The anatomy of a DQG certificate for P₃ with P1–P2–P3 at 105°, (11e, 10o)

The model geometry is linear, with these bond lengths in Å: P1–P2, P2–P3 1.96. From there the angle P1–P2–P3 is set to 105°. H is the Coulomb Hamiltonian of 11 electrons in the 10 natural orbitals of a ²A₂ CASSCF/cc-pVDZ solution, with 17 inner orbitals (8 a₁, 1 a₂, 2 b₁, 6 b₂) kept full. This finite model is defined by its integrals in double precision, and its lower bounds say nothing about the continuum.

Orbitals (C2v labels; main atomic weights):
1 (a₁): σ(P–P); P2 3s 61%, P1/P3 3p 32%
2 (b₂): σ(P–P); P1/P3 3p 55%, P2 3p 41%
3 (a₁): σ(P–P); P2 3p 66%, P1/P3 3p 25%
4 (b₁): π(P–P); P1/P3 3p 50%, P2 3p 49%
5 (a₁): nonbonding; P1/P3 3p 92%
6 (a₂): nonbonding π; P1/P3 3p 99%
7 (b₂): nonbonding; P1/P3 3p 99%
8 (b₁): π*(P–P); P2 3p 50%, P1/P3 3p 50%
9 (b₂): σ*(P–P); P2 3p 52%, P1/P3 3p 32%
10 (a₁): σ*(P–P); P1/P3 3p 40%, P2 3p 25%, non-valence 10%

The determinant Φ with occupations |2222210000⟩ and unpaired spins up lies at −1022.0670 hartree. E is H's lowest doublet eigenvalue, in millihartree (mEh) from there, and −E will be called the correlation energy. Which spin and symmetry blocks of the D, Q and G conditions carry the lower bound, and which squares hold its slack?

Energy bounds are rounded outwards (lower ones down, upper ones up). The gaps and percentages that follow come from the printed numbers, except the channels' shares in Φ and Ψ, which are rounded to add up to 100%.

⟨H⟩ is linear in the one- and two-electron density matrices (the moments), so its minimum under conditions that every state obeys is a lower bound, here certified in interval arithmetic. The minimizing moments are called the optimum. With annihilators a, occupations n = a†a and their total N, ⟨B†B⟩ ≥ 0 for any linear combination B of monomials aa (D), a†a† (Q) or a†a (G). The moments are averaged over the doublet (Φ's and Ψ's below, too), and obey the sum rules ⟨S²⟩ = 3/4 and ⟨X(N − 11)⟩ = 0 for X = 1 or a†a. So the 11 electrons form 35/2 singlet and 75/2 triplet pairs, and the 9 holes 12 and 24. The singlet operators are P(p,q) = (a_p↑a_q↓ + a_q↑a_p↓)/√2, P(p,p) = a_p↑a_p↓ and C(p,q) = (a†_p↑a_q↑ + a†_p↓a_q↓)/√2, and the triplets are represented by R(p,q) = a_p↑a_q↑ and M(p,q) = a†_p↑a_q↓. Each condition thus splits into a singlet and a triplet channel, which are matrices with a row for each operator.

Full CI (6,892 ²A₂ functions) gives a state Ψ with the leading weights |2222210000⟩ 0.691, |2222012000⟩ 0.182, |2221210100⟩ 0.024, |2221121000⟩ 0.015, |2222101100⟩ 0.013, |2221012100⟩ 0.012 and occupations 1.988, 1.975, 1.971, 1.898, 1.548, 1.006, 0.458, 0.101, 0.031, 0.024. Another doublet lies only about 14 mEh higher, so an optimum may resemble a mixture of states more than Ψ. Ψ proves E ≤ −147.3 and is numerically exact, so a lower bound's gap to that is its own slack. DQG gives E ≥ −196.9 in 0.7 s, a gap of 49.6 mEh, or 34% of the correlation energy.

The multipliers found write H − L = Σ w B†B, with L the bound and w ≥ 0 in mEh, up to the sum rules and the spin average. So in Φ the squares add up to −L = 196.9 mEh. These are the largest, with the leading terms of each normalized B (all such details are uncertified).
block | terms of B that annihilate Φ | its other terms | w | ⟨B†B⟩ in Φ | product
G singlet B₂ | 0.38 C(2,10) + 0.35 C(5,7) − 0.32 C(4,6) + … | 0.26 C(7,5) − 0.20 C(6,4) + 0.17 C(8,6) + 0.07 C(10,2) + 0.07 C(9,3) + … | 843 | 0.12 | 101
G singlet A₁ | 0.53 C(2,9) + 0.39 C(4,8) + 0.38 C(3,10) + … | −0.21 C(6,6) − 0.19 C(5,5) + 0.16 C(8,4) + 0.13 C(1,1) + 0.11 C(3,3) + … | 659 | 0.044 | 29.0
Q singlet A₁ | 0.69 P†(1,1) + 0.44 P†(1,3) + 0.35 P†(3,3) + … | 0.13 P†(9,9) + 0.10 P†(8,8) + 0.04 P†(10,10) + … | 305 | 0.028 | 8.54
D singlet A₁ | 0.68 P(7,7) − 0.42 P(9,9) − 0.35 P(7,9) + … | 0.39 P(5,5) + … | 34.0 | 0.16 | 5.44
That is 73% of the sum.

In Ψ they add up to the gap, and the bound would be exact if every B annihilated Ψ. These are the largest there.
block | terms of B that annihilate Φ | its other terms | w | ⟨B†B⟩ in Ψ | product
G singlet B₂ | 0.38 C(2,10) + 0.35 C(5,7) − 0.32 C(4,6) + … | 0.26 C(7,5) − 0.20 C(6,4) + 0.17 C(8,6) + 0.07 C(10,2) + 0.07 C(9,3) + … | 843 | 0.0059 | 4.97
G singlet A₁ | 0.53 C(2,9) + 0.39 C(4,8) + 0.38 C(3,10) + … | −0.21 C(6,6) − 0.19 C(5,5) + 0.16 C(8,4) + 0.13 C(1,1) + 0.11 C(3,3) + … | 659 | 0.0055 | 3.62
G triplet A₁ | 0.42 M(10,10) + 0.39 M(9,9) + 0.37 M(1,1) + … | 0.10 M(6,6) − 0.04 M(8,4) + 0.03 M(10,1) − 0.03 M(9,2) − 0.02 M(10,3) + … | 422 | 0.0069 | 2.91
G singlet B₁ | 0.55 C(8,10) − 0.54 C(1,8) + 0.39 C(4,10) + … | 0.08 C(6,2) − 0.07 C(8,1) + 0.04 C(10,4) − 0.04 C(8,3) + 0.02 C(8,5) | 296 | 0.0068 | 2.01
That is 27% of the sum.

Each channel's share of those two sums, over all its squares before rounding, and the bound without it:
channel | rows | in Φ | in Ψ | E ≥ without it | factor on the gap
D singlet | 55 | 7% | 5% | −201.6 | ×1.09
D triplet | 45 | < 1% | 3% | −197.5 | ×1.01
Q singlet | 55 | 10% | 11% | −213.0 | ×1.32
Q triplet | 45 | < 1% | 5% | −198.7 | ×1.04
G singlet | 100 | 75% | 52% | −1158 | ×20.4
G triplet | 100 | 8% | 24% | −224.1 | ×1.55

Without the G singlet, the optimum violates G, for example on orbitals 4 [π(P–P)], 7 [nonbonding] and 8 [π*(P–P)]. Take B₁ = a†₄↑a₇↑ and B₂ = a†₈↑a₇↑.
rounded mean of | Ψ | optimum
B₁†B₁ = (1−n₄↑)n₇↑ = n₇↑ − n₄↑n₇↑ | 0.017 | 0.158
B₂†B₂ = n₇↑(1−n₈↑) = n₇↑ − n₇↑n₈↑ | 0.216 | 0.135
B₁†B₂ = −n₇↑a†₈↑a₄↑ | −0.003 | −0.236
In the last column the cross term's size exceeds the Cauchy–Schwarz limit √(0.158×0.135) = 0.146. For B = B₁ + B₂, ⟨B†B⟩ = 0.158 + 0.135 − 2×0.236 = −0.179, against 0.227 in Ψ.

Without the G triplet, the optimum violates G, for example on orbital 8 [π*(P–P)]. For B = a†₈↑a₈↓, B†B = (1−n₈↑)n₈↓ = n₈↓ − n₈↑n₈↓ has the mean 0.033 in Ψ, but −0.028 in that optimum.

Without the Q singlet, the optimum violates Q, for example on orbitals 3 [σ(P–P)] and 5 [nonbonding]. Take B₁ = a†₅↑a†₅↓ and B₂ = a†₃↑a†₃↓.
rounded mean of | Ψ | optimum
B₁†B₁ = (1−n₅↑)(1−n₅↓) = 1 − n₅↑ − n₅↓ + n₅↑n₅↓ | 0.206 | 0.125
B₂†B₂ = (1−n₃↑)(1−n₃↓) = 1 − n₃↑ − n₃↓ + n₃↑n₃↓ | 0.005 | −0.009
B₁†B₂ = a₅↓a₅↑a†₃↑a†₃↓ = a†₃↑a†₃↓a₅↓a₅↑ | 0.008 | −0.069
The last column's −0.009 for B₂ is already impossible, and the cross term makes it worse. For B = B₁ + 2B₂, ⟨B†B⟩ = 0.125 − 4×0.009 − 4×0.069 = −0.187, against 0.258 in Ψ.

Without the D singlet, the optimum violates D, for example on orbitals 5, 7 [nonbonding]. Take B₁ = a₅↓a₅↑ and B₂ = a₇↓a₇↑.
rounded mean of | Ψ | optimum
B₁†B₁ = n₅↑n₅↓ | 0.754 | 0.551
B₂†B₂ = n₇↑n₇↓ | 0.209 | 0.088
B₁†B₂ = a†₅↑a†₅↓a₇↓a₇↑ | −0.390 | −0.310
In the last column the cross term's size exceeds the Cauchy–Schwarz limit √(0.551×0.088) = 0.220. For B = B₁ + 2B₂, ⟨B†B⟩ = 0.551 + 4×0.088 − 4×0.310 = −0.337, against 0.030 in Ψ.

Without the Q triplet, the optimum violates Q, for example on orbitals 3 [σ(P–P)] and 5, 7 [nonbonding]. Take B₁ = a†₅↑a†₇↑ and B₂ = a†₃↑a†₇↑.
rounded mean of | Ψ | optimum
B₁†B₁ = (1−n₅↑)(1−n₇↑) = 1 − n₅↑ − n₇↑ + n₅↑n₇↑ | 0.010 | 0.133
B₂†B₂ = (1−n₃↑)(1−n₇↑) = 1 − n₃↑ − n₇↑ + n₃↑n₇↑ | 0.008 | 0.032
B₁†B₂ = −(1 − n₇↑)a†₃↑a₅↑ | −0.002 | −0.073
In the last column the cross term's size exceeds the Cauchy–Schwarz limit √(0.133×0.032) = 0.065. For B = B₁ + 2B₂, ⟨B†B⟩ = 0.133 + 4×0.032 − 4×0.073 = −0.031, against 0.034 in Ψ.

Dropping a single symmetry block of G gives these lower bounds, and factors on the gap.
symmetry | rows | singlet | triplet
A₁ | 30 | −554 (×8.20) | −217.6 (×1.42)
A₂ | 20 | −201.4 (×1.09) | −197.7 (×1.02)
B₁ | 22 | −208.1 (×1.23) | −197.9 (×1.02)
B₂ | 28 | −968 (×16.5) | −199.1 (×1.04)